Smearing bounds for an electron gas in three bands

Point charges Z fill space on a rigid background of charge density −3/(4πr_s³), with Coulomb forces, in Hartree units. We bound the ground-state energy per particle, ε, at r_s = 0.2, 2, 6 and 30.

Species | Fixed share | Z | Principal masses | Statistics
A | 0.5 | 1 | 1, 1, 5 | Fermi, four flavours
B | 0.3 | 1 | 3 | Fermi, two flavours
C | 0.2 | 1 | 8, 8, 16 | Fermi, two flavours

Bounds are rounded outwards (lower ones down, upper ones up) unless marked ≈ or "about", and each species' trial energy is rounded up. Gaps come from the printed numbers.

Following Lieb and Narnhofer, smear each charge over a radius R, with a share Q(y) of it within yR. By Newton's theorem that lowers the repulsion, and with the self-energies Z²α/R added the electrostatic energy is positive. Here α = (1 + ∫₀¹Q²/y² dy)/2. The background costs ZβR²/(2r_s³) more, with β = ∫₀¹y² dQ. The best R = r_s∛(Zα/β) bounds the potential energy by −cZ^(5/3)/r_s, where c = (3/2)∛(α²β).

(a) The density ∝ y(1 + 5y³)(1 − y) has Q = (70/39)y⁴ − (56/39)y⁵ + (200/39)y⁷ − (175/39)y⁸, so Q²/y² = (4900/1521)y⁶ − (7840/1521)y⁷ + (3136/1521)y⁸ + (28000/1521)y⁹ − (46900/1521)y¹⁰ + (19600/1521)y¹¹ + (40000/1521)y¹² − (70000/1521)y¹³ + (30625/1521)y¹⁴. Then 2α = 1 + 700/1521 − 980/1521 + 3136/13689 + 2800/1521 − 46900/16731 + 4900/4563 + 40000/19773 − 5000/1521 + 6125/4563 = 2416640/1957527, and β = 140/117 − 40/39 + 1400/351 − 140/39 = 200/351. So ∛(α/β) = 1.027 and c ≤ 0.9016.

(b) The density ∝ (1 + y³)/y has Q = (5/7)y² + (2/7)y⁵, so Q²/y² = (25/49)y² + (20/49)y⁵ + (4/49)y⁸. Then 2α = 1 + 25/147 + 10/147 + 4/441 = 550/441, and β = 5/14 + 10/49 = 55/98. So ∛(α/β) = 1.036 and c ≤ 0.9031.

(c) The density ∝ (1 + 4y)(1 − y³)/y² has Q = (20/39)y + (40/39)y² − (5/39)y⁴ − (16/39)y⁵, so Q²/y² = 400/1521 + (1600/1521)y + (1600/1521)y² − (200/1521)y³ − (80/117)y⁴ − (1280/1521)y⁵ + (25/1521)y⁶ + (160/1521)y⁷ + (256/1521)y⁸. Then 2α = 1 + 400/1521 + 800/1521 + 1600/4563 − 50/1521 − 16/117 − 640/4563 + 25/10647 + 20/1521 + 256/13689 = 178606/95823, and β = 20/117 + 20/39 − 10/117 − 80/273 = 250/819. So ∛(α/β) = 1.451 and c ≤ 0.9637.

The uniform ball has α = β = 3/5 and c = 9/10, the best of these. Ideal Fermi seas, with the masses' geometric mean, bound the kinetic energy by (0.5 × 0.256436 + 0.3 × 0.165058 + 0.2 × 0.0374912)/r_s² ≈ 0.185234/r_s². From above, fermions take the best of a Fermi sea, a polarized one and a polarized determinant of Gaussians on a bcc lattice. The species are either mixed but independent, or apart in neutral domains, and the table has each one's energy per particle.

r_s | 0.2 | 2 | 6 | 30
ε ≥, (a) | 0.122 | −0.4045 | −0.1452 | −0.02985
ε ≥, (b) | 0.115 | −0.4053 | −0.1454 | −0.02990
ε ≥, (c) | −0.188 | −0.4356 | −0.1555 | −0.03192
ε ≥, uniform balls | 0.130 | −0.4037 | −0.1449 | −0.02980
A mixed | 5.045 (sea) | −0.0724 (sea) | −0.0572 (crystal) | −0.01815 (crystal)
B mixed | 2.593 (sea) | −0.1332 (crystal) | −0.0676 (crystal) | −0.01710 (crystal)
C mixed | −0.388 (sea) | −0.1854 (crystal) | −0.0725 (crystal) | −0.01614 (crystal)
ε ≤, mixed | 3.223 | −0.1132 | −0.0633 | −0.01743
A apart | 8.456 (sea) | −0.0703 (sea) | −0.0625 (polarized) | −0.02204 (crystal)
B apart | 6.918 (sea) | −0.1424 (polarized) | −0.0905 (crystal) | −0.02459 (crystal)
C apart | 0.474 (sea) | −0.2769 (crystal) | −0.1163 (crystal) | −0.02690 (crystal)
ε ≤, apart | 6.399 | −0.1332 | −0.0816 | −0.02377
best gap/(0.9/r_s) | 69% | 60% | 42% | 20%

With each species in its own neutral domain, the kinetic bound becomes about 0.335954/r_s², so ε ≥ 3.898 at r_s = 0.2. That exceeds the upper bound, so there they don't separate in that way.